The Neumann gap of a polyomino of 21 squares

· · A B · · ·
· C D E · · ·
F G H I J K L
M N O P Q · ·
R S T U · · ·

With ∂ψ/∂n = 0 on the boundary of these 21 unit squares, the continuum −∇² has λ₁ = 0. Bound λ₂. Where does the comparison with a graph lose?

Bounds are rounded outwards (lower ones down, upper ones up). Widths come from the printed bounds.

Let m be the mean of ψ on a square. Over adjacent pairs, Σ(m − m′)² ≤ ∫|∇ψ|², and the variance within the squares is at most ∫|∇ψ|²/π². Adding the variances between and within them gives 1/λ₂ ≤ 1/a + 1/π², where a is the gap of the squares' graph Laplacian.

Dropping BE, CG, EI, MN, NO, OP, PQ, RS, ST and TU leaves a tree. Join every pair of squares by its path. By Cauchy–Schwarz, 21/a is at most the largest total length of the paths through one link.

link | smaller side | sizes | each side's summed distances to it | total length
HI | IJKLPQU | 7, 14 | 11, 28 | 7×14 + 14×11 + 7×28 = 448
GH | FGMNRS | 6, 15 | 9, 31 | 6×15 + 15×9 + 6×31 = 411
DH | ABCDE | 5, 16 | 5, 36 | 5×16 + 16×5 + 5×36 = 340
IJ | JKLQ | 4, 17 | 4, 45 | 4×17 + 17×4 + 4×45 = 316
FG | FMR | 3, 18 | 3, 49 | 3×18 + 18×3 + 3×49 = 255
FM | MR | 2, 19 | 1, 67 | 2×19 + 19×1 + 2×67 = 191
JK | KL | 2, 19 | 1, 63 | 2×19 + 19×1 + 2×63 = 183
AD | AB | 2, 19 | 1, 54 | 2×19 + 19×1 + 2×54 = 165
GN | NS | 2, 19 | 1, 52 | 2×19 + 19×1 + 2×52 = 161
IP | PU | 2, 19 | 1, 50 | 2×19 + 19×1 + 2×50 = 157
HO | OT | 2, 19 | 1, 43 | 2×19 + 19×1 + 2×43 = 143
MR | R | 1, 20 | 0, 86 | 20 + 86 = 106
KL | L | 1, 20 | 0, 82 | 20 + 82 = 102
AB | B | 1, 20 | 0, 73 | 20 + 73 = 93
NS | S | 1, 20 | 0, 71 | 20 + 71 = 91
PU | U | 1, 20 | 0, 69 | 20 + 69 = 89
JQ | Q | 1, 20 | 0, 65 | 20 + 65 = 85
OT | T | 1, 20 | 0, 62 | 20 + 62 = 82
CD | C | 1, 20 | 0, 56 | 20 + 56 = 76
DE | E | 1, 20 | 0, 56 | 20 + 56 = 76

So a ≥ 3/64 and λ₂ ≥ 0.0466. The full Laplacian has the diagonal (2, 2, 2, 4, 3, 2, 4, 4, 4, 3, 2, 1, 3, 4, 4, 4, 2, 2, 3, 3, 2). With 0.217 taken off it, the pivots are 1.78, 1.22, 1.78, 2.40, 1.08, 1.78, 2.42, 2.19, 1.42, 2.08, 1.30, 0.015, 1.41, −3.03, 13.1, 6.16, 2.14, 1.10, 0.759, 0.317, 0.155. Only N's is negative, so a > 0.217 and λ₂ ≥ 0.212. From above, try a bilinear ψ with these corner values:

 ·  · −3 −2 −2  ·  ·  ·
 · −5 −3 −2 −1  ·  ·  ·
−7 −6 −4 −1  4 14 21 24
−8 −7 −4  0  5 11 21 24
−8 −7 −4 −1  3  7  ·  ·
−8 −7 −5 −1  0  ·  ·  ·

Summed from A to U, ∫|∇ψ|² = (6 + 4 + 30 + 28 + 124 + 12 + 40 + 76 + 156 + 406 + 456 + 54 + 6 + 54 + 76 + 136 + 208 + 6 + 40 + 76 + 60)/6 = 1027/3, ∫ψ² = (228 + 112 + 744 + 238 + 58 + 1770 + 1012 + 220 + 222 + 2800 + 10326 + 18252 + 2028 + 1116 + 220 + 178 + 1624 + 2028 + 1210 + 310 + 30)/36 = 22363/18 and ∫ψ = 5/4. Without its mean, ψ gives λ₂ ≤ 0.276. On triangles of diameter h, Crouzeix–Raviart elements with Liu's correction, and conforming linear ones, give these lower and upper bounds:

h | edges | lower | upper | width/upper | time
1 | 138 | 0.230 | 0.274 | 16% | 20 ms
1/2 | 528 | 0.242 | 0.259 | 6.6% | 30 ms
1/4 | 2064 | 0.2471 | 0.2536 | 2.6% | 70 ms
1/8 | 8160 | 0.2490 | 0.2516 | 1.0% | 0.5 s (also bounding λ₃ to λ₆)

Test each step on an accurate normalized trial state, of energy 0.2503 (uncertified). Its Σ(m − m′)² is 0.216, which is 86% of that energy. Its means carry 98.1% of the norm, and their Rayleigh quotient on the graph is 0.220, against a ≈ 0.217. The largest jumps in m are 0.24 at JK, 0.19 at IJ, 0.16 at KL and 0.14 at PQ.